Weighted clusters for the transverse-field Ising ferromagnet on a 3/8-depleted simple cubic lattice, J = (−1, −0.8), h = 1.5

Spins 1/2 with Pauli matrices X, Y, Z sit on an infinite simple cubic lattice with 3/8 of its sites removed. Its 3D cell has five sites (A, B1, B2, C1, C2), and B1(0,−1,0) is B1 shifted by (0,−1,0) cells. Each cell's eight bonds form two symmetry classes:
class 1, J₁ = −1: A–B1, A–B1(0,−1,0), A–B2, A–B2(0,0,1) (making sheets)
class 2, J₂ = −0.8: B1–C1, B1–C2, B2–C1(−1,0,−1), B2–C2(1,−1,0) (making chains)
H = Σ J ZᵢZⱼ − h Σ Xᵢ counts each bond once, with h = 1.5. Bound the ground-state energy per site, e.

Bounds are rounded outwards (lower ones down, upper ones up), and a tiny safety margin can shift even round values. Gaps and percentages come from the printed numbers.

Let z₁, z₂ be the means of ⟨ZZ⟩ over each class and x(A), x(B), x(C) those of ⟨X⟩ over each letter's sites. Then e = −0.8 z₁ − 0.64 z₂ − 0.3 x(A) − 0.6 x(B) − 0.6 x(C). A site's X term anticommutes with its half of its bonds, of norm 2 at an A site, 1.8 at a B site and 0.8 at a C site. Their squares add, so e ≥ −(1/5)√(1.5² + 2²) − (2/5)√(1.5² + 1.8²) − (2/5)√(1.5² + 0.8²) ≥ −2.1173.

Any state bounds e from above. These repeat a unit along the given cell vectors, perhaps with commuting or disjoint gates on top, so that interval arithmetic can evaluate them on the infinite lattice.
optimized unit | repeated by | e ≤
five unentangled spins | (1,0,0) (0,1,0) (0,0,1) | −1.8735
five spins with 8 commuting gates exp(−iθSᶻSᶻ), one a bond, in local axes | (1,0,0) (0,1,0) (0,0,1) | −1.8829
one 15-site cluster | (3,−2,1) (0,1,0) (0,0,1) | −1.8806
one 15-site cluster joined by three 4-site gates | (3,−2,1) (0,1,0) (0,0,1) | −1.8835

For Anderson's cluster bound, spread one cell's total couplings, −4 for z₁, −3.2 for z₂, −1.5 for x(A), −3 for x(B) and −3 for x(C), over the matching terms in a cluster, to make an operator W. Averaged over its symmetry copies, ⟨W⟩ = 5e in the ground state, so e ≥ λ/5 for its lowest eigenvalue λ. The weights can be tuned, and other terms added with weights that cancel over equivalent places, since neither changes that average. These are six of 45 clusters tried with tuned weights, each the best trade-off of bound and simplicity in its size range, except IV, picked as a weaker contrast:
I, C1 with its two neighbours and two further sites: C1, B1, B2(1,0,1), A, A(0,1,0)
II, B1 with its four neighbours and two further sites: B1, A, A(0,1,0), C1, C2, B2(−1,1,0), B2(1,0,1)
III, B1 with its four neighbours and four further sites: B1, A, A(0,1,0), C1, C2, B1(0,1,0), B1(0,−1,0), B2(−1,1,0), B2(1,0,1)
IV, A with its four neighbours and four further sites: A, B1(0,−1,0), B1, B2, B2(0,0,1), C1(−1,0,0), C1(−1,0,−1), C2(1,−1,0), C2(1,−1,1)
V, a class-1 bond with its six neighbours and two further sites: A, B1, A(0,1,0), B1(0,−1,0), B2, B2(0,0,1), C1, C2, B2(−1,1,0), B2(1,0,1)
VI, B1 with its four neighbours and eight further sites: B1, A, A(0,1,0), C1, C2, B1(0,1,0), B1(0,−1,0), B2(−1,1,0), B2(1,0,1), B2, B2(0,1,0), B2(0,0,1), B2(0,1,1)

The table has certified lower bounds on e, with the number of free weights in brackets. The gap is from a row's best bound to the best trial state's energy, relative to that energy's magnitude, 1.8835.
cluster | sites | bonds by class | equal weights | tuned weights | added pair terms | added three-site terms | gap | seconds
I | 5 | 2+2 | −1.9899 | −1.9162 (2) | −1.9162 (4) | −1.9162 (6) | 1.7% | 0.1
II | 7 | 2+4 | −2.0377 | −1.9017 (2) | −1.9013 (4) | −1.9012 (6) | 0.94% | 0.4
III | 9 | 4+4 | −1.9596 | −1.8930 (4) | −1.8927 (8) | −1.8927 (12) | 0.49% | 0.7
IV | 9 | 4+4 | −1.9205 | −1.9020 (2) | −1.8979 (7) | −1.8975 (19) | 0.74% | 1
V | 10 | 5+4 | −1.9579 | −1.8903 (8) | −1.8872 (28) | −1.8870 (102) | 0.19% | 18
VI | 13 | 8+4 | −1.9246 | −1.8884 (6) | −1.8853 (18) | not run | 0.096% | 8
On VI, tuned weights close 88% of the gap from −1.9246 and added pair terms 7.5%.

Number the sites of V from 1 to 10. Each row's terms share its weight evenly.
for | terms | equal weight | mean in a ground state of that W | tuned weight
z₁ | 1–2 | −0.8 | 0.877 | −1.62
z₁ | 1–4 | −0.8 | 0.780 | −0.45
z₁ | 1–5, 1–6 | −1.6 | 0.780 | −0.9
z₁ | 2–3 | −0.8 | 0.680 | −1.03
z₂ | 2–7, 2–8 | −1.6 | 0.562 | −2.36
z₂ | 7–10, 8–9 | −1.6 | 0.506 | −0.84
x(A) | 1 | −0.75 | 0.323 | −1.14
x(A) | 3 | −0.75 | 0.721 | −0.36
x(B) | 2 | −0.5 | 0.319 | −2.12
x(B) | 4 | −0.5 | 0.592 | −0.21
x(B) | 5, 6 | −1 | 0.592 | −0.43
x(B) | 9, 10 | −1 | 0.792 | −0.24
x(C) | 7, 8 | −3 | 0.780 | −3
Equal weights let x(B) be 0.319 on site 2 but 0.792 on the equivalent site 9. Tuning gives these two terms the weights −2.1 and −0.12, and both means become 0.516 in a mixture of the tuned W's lowest states. With these rounded weights, interval Cholesky factorization proves W ≥ −9.4512, so e ≥ −1.8903.

That optimum still tells apart operators that the lattice makes equivalent. Added terms equalize the set below, the best of up to four tried, using three of the 20 further free weights.
added terms | mean beforehand | weight
Y₁Y₂ | −0.095 | −0.37
Y₁Y₄ | −0.058 | 0.11
Y₁Y₅, Y₁Y₆ | −0.058 | 0.22
Y₂Y₃ | −0.085 | 0.04
The 13 earlier weights are now −2.62, −0.18, −0.35, −0.85, −2.37, −0.83, −1.2, −0.3, −2.53, −0.08, −0.15, −0.24, −3. With this rounding, W ≥ −9.4446, so e ≥ −1.8890, a gain of 0.0013. The table's −1.8872 comes from a separate certificate, with all 28 free weights tuned to seven decimals.

The best lower bound is the table's entry for VI with added pair terms, whose certificate isn't printed. So −1.8853 ≤ e ≤ −1.8835. Quantum Monte Carlo on 1080 sites at temperature 1/10 gives an uncertified −1.8832 ± 0.0005, which is 0.0003 above the upper bound, but within its error of it.

Retuning cluster V, without added terms, at other values of h gives these bounds, beside some of its uncertified means:
h | e ≥ | x(A) | x(B) | x(C)
0 | −1.4401 | 0.00 | 0.00 | 0.00
0.5 | −1.4912 | 0.13 | 0.14 | 0.30
1 | −1.6420 | 0.26 | 0.31 | 0.56
2 | −2.2403 | 0.69 | 0.75 | 0.89
2.5 | −2.6679 | 0.85 | 0.88 | 0.95
3.5 | −3.6071 | 0.94 | 0.95 | 0.98
Used as a trial state at another h, the original ground state has energy e + (−0.2 x(A) − 0.4 x(B) − 0.4 x(C))(h − 1.5), which can't be below that row's bound. Since e ≤ −1.8835, h = 2 gives 0.2 x(A) + 0.4 x(B) + 0.4 x(C) ≤ (−2.2403 + 1.8835)/(−0.5) ≤ 0.714 and h = 1 gives 0.2 x(A) + 0.4 x(B) + 0.4 x(C) ≥ (−1.6420 + 1.8835)/0.5 ≥ 0.483.